A one-dimensional complex A₃B₂ with contact forces

The real line holds three bosons A of mass 1 and charge −1 and two bosons B of mass 1 and charge 2. H = Σpᵢ²/2mᵢ + Σgᵢⱼδ(xᵢ − xⱼ) over ten pairs (ħ = 1), with the charges' products g(AA) = 1, g(AB) = −2 and g(BB) = 4. Is A₃B₂ stable, and where is the bottom E of its spectrum?

Decimal bounds, including those on the margin of stability, are rounded outwards (lower ones down, upper ones up). Percentages come from the printed bounds.

A pair of reduced mass μ has the cusp exp(−κ|x|), with κ = −μg: κ(AA) = −1 × 1/2 = −1/2, κ(AB) = 2 × 1/2 = 1 and κ(BB) = −4 × 1/2 = −2. So AB is bound at −½ × 1 × 2 = −1.

Hall–Post: the internal kinetic energy is the sum of the pairs' relative ones with weights (mᵢ + mⱼ)/5, and each weight divides that pair's energy. Dropping the AA and BB repulsion leaves E ≥ −6 × 1/(2/5) = −15.

Barta: E is at least the least Hψ/ψ of any positive ψ. The product ψ of the ten cusps cancels every δ, and decays in each gap at the rate a = Σκ of the pairs spanning it. With vᵢ = −∂ᵢ ln ψ/mᵢ, the six orderings up to reflection have
ordering | a | v | Hψ/ψ = −Σ½mv²
AAABB | 1, 3, 6, 1 | −1, −2, −3, 5, 1 | −1/2 − 2 − 9/2 − 25/2 − 1/2 = −20
AABAB | 1, 3, 0, 1 | −1, −2, 3, −1, 1 | −1/2 − 2 − 9/2 − 1/2 − 1/2 = −8
AABBA | 1, 3, 0, 1 | −1, −2, 3, −1, 1 | −1/2 − 2 − 9/2 − 1/2 − 1/2 = −8
ABAAB | 1, 0, 0, 1 | −1, 1, 0, −1, 1 | −1/2 − 1/2 − 1/2 − 1/2 = −2
ABABA | 1, 0, 0, 1 | −1, 1, 0, −1, 1 | −1/2 − 1/2 − 1/2 − 1/2 = −2
BAAAB | 1, 0, 0, 1 | −1, 1, 0, −1, 1 | −1/2 − 1/2 − 1/2 − 1/2 = −2
The least value, in AAABB, proves E ≥ −20. The rate between AB and A₂B is 0, so ψ is not normalizable and is no trial state.

The v need not be a gradient. Squaring ∂ᵢ + mᵢvᵢ proves E ≥ −max Σ½mv² whenever the separation speeds of two neighbours, before and after their exchange, add up to at least −2g: −2 for AA, 4 for AB and −8 for BB. The optimum rounds to this, with v reversed and negated in mirror images.
ordering | v | Σ½mv²
AAABB | 0, −0.71, −1.71, 2.42, 0 | 4.6423
AABAB | −0.98, −1.98, 0.56, 0.43, 1.98 | 4.64985
AABBA | −0.48, −1.48, 1.96, −1.23, 1.22 | 4.63185
ABAAB | −1.84, −0.75, 0.71, −0.29, 2.18 | 4.64435
ABABA | −2.09, −0.56, 0, 0.56, 2.09 | 4.6817
BAAAB | −1.91, 1, 0, −1, 1.91 | 4.6481
In AABBA, for instance, AA has 2 × (−1) = −2, AB has 3.44 + 0.56 = 4 with ABABA, BB has 2 × (−3.19) = −6.38 and BA has 2.45 + 1.55 = 4 with AABAB. Hence E ≥ −4.6817.

For an upper bound, let the rate in a gap depend freely on the two groups that it separates: a = 1.3 for A–A₂B₂, 1.7 for B–A₃B, 2.9 for A₂–AB₂, 1.2 for AB–A₂B and 4.9 for B₂–A₃.
ordering | probability | v | Σ½mv² | contacts Σga
AAABB | 0.0328 | −1.3, −1.6, −2, 3.2, 1.7 | 10.69 | 1.3 + 2.9 − 9.8 + 6.8 = 1.2
AABAB | 0.1338 | −1.3, −1.6, 1.7, −0.5, 1.7 | 5.140 | 1.3 − 5.8 − 2.4 − 3.4 = −10.3
AABBA | 0.1750 | −1.3, −1.6, 1.7, −0.1, 1.3 | 4.420 | 1.3 − 5.8 + 4.8 − 2.6 = −2.3
ABAAB | 0.3234 | −1.3, 0.1, 0, −0.5, 1.7 | 2.420 | −2.6 − 2.4 + 1.2 − 3.4 = −7.2
ABABA | 0.2114 | −1.3, 0.1, 0, −0.1, 1.3 | 1.700 | −2.6 − 2.4 − 2.4 − 2.6 = −10
BAAAB | 0.1236 | −1.7, 0.5, 0, −0.5, 1.7 | 3.140 | −3.4 + 1.2 + 1.2 − 3.4 = −4.4
The unrounded entries give E ≤ −3.3862, and sums of 3, 8 and 24 such functions, with identical particles told apart and then symmetrized, give −3.4628, −3.6065 and −3.6463 (8.4 s).

Against E ≤ −3.6463, relative gaps are 311% for Hall–Post, 449% for Barta and 27% for the unrounded v, whose bound is −4.6457 (20 ms). Dropping the AA repulsion lowers that to −6.196. Dropping the BB repulsion lowers that to −6.118. Uncertified, the optimum's multipliers (and the trial state) give probability 0.194 (0.297) to ABAAB, 0.170 (0.189) to AABAB and 0.102 (0.181) to ABABA, the trial state's three likeliest orderings, while ⟨δ⟩ is 0.32 (0.41) for AA, 0.85 (0.79) for AB and under 0.01 (0.23) for BB.

The same bound on the fragments gives thresholds of at least −3.3365 for A + A₂B₂, at least −2.8019 for AB + A₂B, at least −2.4221 for B + A₃B, at least −1.7778 for A₂ + AB₂ and 0 for B₂ + A₃. So A₃B₂ is stable, by at least 0.3098, or about 8.5% of |E|.